Casimir inequalities for a spin-(½, ½, 3/2) Heisenberg strip with three sites, one triangle and one square per cell

Each cell n ∈ ℤ has spins aₙ, bₙ and cₙ of lengths ½, ½ and 3/2 (ħ = 1), and

H = Σₙ [4 aₙ·bₙ + 3 (aₙ·cₙ + bₙ·cₙ + aₙ·aₙ₊₁ + bₙ·bₙ₊₁)].

Bound the ground-state energy per cell, e, in exact rationals by adding angular momenta.

Bounds and percentage ranges are rounded outwards (lower ends down, upper ends up), but a fraction's decimal after ≈ is rounded to the nearest. The gap and percentages come from the printed bounds.

Averaged over n, let x = ⟨aₙ·bₙ⟩, y = ⟨aₙ·cₙ + bₙ·cₙ⟩/2 and z = ⟨aₙ·aₙ₊₁ + bₙ·bₙ₊₁⟩/2, so that e = 4x + 6y + 6z. A block here is two groups of spins, with one coupling inside each and one between them. The pairs in a group of total length A add up to [A(A + 1) − Σs(s + 1)]/2, and groups of lengths A ≥ B have a scalar product in [−B(A + 1), AB]. A block's lowest level, averaged over its images under the lattice's symmetries, is a linear inequality on the means, and a linear program combines these.

Single bonds give x ≥ −3/4, y ≥ −5/4 and z ≥ −3/4, so e ≥ −3 − 15/2 − 9/2 = −15.

Blocks of three spins:
- With a₁ + b₁ of length 0 or 1, 2 c₁·(a₁ + b₁) + 5 a₁·b₁ is at least 0 − 15/4 = −15/4 or −5 + 5/4 = −15/4, so 5x + 4y ≥ −15/4 (the last optimum had −35/4).
- a₁·(c₁ + a₂) ≥ −½×(2 + 1), so y + z ≥ −3/2 (was −2).
- a₂·(a₁ + a₃) ≥ −½×(1 + 1), so z ≥ −1/2 (was −3/4).
Then e = (4/5)(5x + 4y) + (14/5)(y + z) + (16/5)z ≥ −3 − 21/5 − 8/5 = −44/5 = −8.8. An optimal point is x = 1/20, y = −1, z = −1/2.

Blocks of four spins:
- a₂·(a₁ + c₂ + a₃) ≥ −½×(5/2 + 1), so y + 2z ≥ −7/4 (was −2).
Then e = (4/5)(5x + 4y) + (14/5)(y + 2z) + (2/5)z ≥ −3 − 49/10 − 1/5 = −81/10 = −8.1. An optimal point is x = −3/20, y = −3/4, z = −1/2. Such blocks of five or six gain nothing in x, y and z alone.

Bring in the uncoupled p = ⟨aₙ·cₙ₊₁ + bₙ·cₙ₊₁ + cₙ·aₙ₊₁ + cₙ·bₙ₊₁⟩/4 and q = ⟨aₙ·bₙ₊₁ + bₙ·aₙ₊₁⟩/2, which must cancel in the end:
- With b₁ + c₁ + a₂ of length ½, 3/2 or 5/2, 5 a₁·(b₁ + c₁ + a₂) + b₁·c₁ + b₁·a₂ + c₁·a₂ is at least −15/4 − 9/4 = −6, −25/4 − 3/4 = −7 or −35/4 + 7/4 = −7, so 5x + 6y + 5z + p + q ≥ −7.
- With b₁ + c₁ of length 1 or 2, −4 a₂·(b₁ + c₁) + b₁·c₁ is at least −2 − 5/4 = −13/4 or −4 + 3/4 = −13/4, so y − 4p − 4q ≥ −13/4.
Then e = (4/5)(5x + 6y + 5z + p + q) + (y + 2z) + (1/5)(y − 4p − 4q) ≥ −28/5 − 7/4 − 13/20 = −8. An optimal point is x = −1/8, y = −3/4, z = −1/2, p = 3/8, q = 1/4.

All two-group blocks of up to six among seven consecutive spins (ordered a₁, b₁, c₁, a₂, …), with 10 unknowns, stay at −8. The uncoupled p and q were picked with hindsight, by trying subsets of the means in this program's certificate.

From above, take products of blocks in which two groups at full length are coupled to their least total spin. The projection theorem gives the moments, and a bond between blocks has their product. Periods of 1, 2 and 3 cells were searched.
- Single spins, repeated every two cells: point a₁, b₁, c₂ up and c₁, a₂, b₂ down. Then x = 1/4, y = −3/4 and z = −1/4, so e ≤ −5.
- Pairs, repeated every two cells: couple c₁ with b₁ to total spin 1, pointing down, so that ⟨b₁·c₁⟩ = −5/4, ⟨cᶻ₁⟩ = −5/4 and ⟨bᶻ₁⟩ = 1/4; likewise c₂ with b₂, pointing up; point a₁ up and a₂ down. Then x = 1/8, y = (−2×5/4 − 2×5/8)/4 = −15/16 and z = (−2×1/4 − 2×1/16)/4 = −5/32, so e ≤ −97/16 = −6.0625.
- Up to five spins, repeated every two cells: couple c₁ with a₁ + b₁ (spin 1) to total spin ½, pointing up, so that, for example, ⟨a₁·c₁⟩ = −5/4, ⟨cᶻ₁⟩ = 5/6 and ⟨aᶻ₁⟩ = −1/6; likewise c₂ with a₂ + b₂, pointing down. Then x = 1/4, y = −5/4 and z = −1/36, so e ≤ −20/3 ≈ −6.6667.

Numerically, locally translation-invariant density matrices on 9 spins certify e ≥ −7.485 (2 s for the best cluster tried), and a matrix-product state of bond dimension 32 certifies e ≤ −7.385 (1 s). The gap between the rational bounds −8 and −20/3 is 1.33, about 18% of |e| ≈ 7.385. By the numerical bounds, the rational lower bound's own error is 38 to 47% of that gap.

The matrix-product state has x = 0.2114, y = −1.1319, z = −0.2400, p = 0.5230 and q = −0.1157 (uncertified). Its excess over −8 is the sum of each inequality's slack times its multiplier:

inequality | slack | multiplier | product
5x + 6y + 5z + p + q ≥ −7 | 0.4729 | 4/5 | 0.3783
y + 2z ≥ −7/4 | 0.1381 | 1 | 0.1381
y − 4p − 4q ≥ −13/4 | 0.4889 | 1/5 | 0.0978

These products, from the rounded means, add up to 0.6142.

With coupling J on the y and z bonds, e = 4x + 2Jy + 2Jz. Keep to coupled pairs. Other blocks then matter too:
- a₁·(b₁ + a₂) ≥ −½×(1 + 1), so x + z ≥ −1.
- a₂·(a₁ + b₂ + a₃) ≥ −½×(3/2 + 1), so x + 2z ≥ −5/4.

J | optimal x, y, z | e ≥
0 to 8/7 | −3/4, 0, −1/4 | −3 − (1/2)J
8/7 to 8/5 | −1/4, −5/8, −1/2 | −1 − (9/4)J
8/5 to 16/5 | −3/20, −3/4, −1/2 | −3/5 − (5/2)J
16/5 to 16 | 1/4, −5/4, −1/4 | 1 − 3J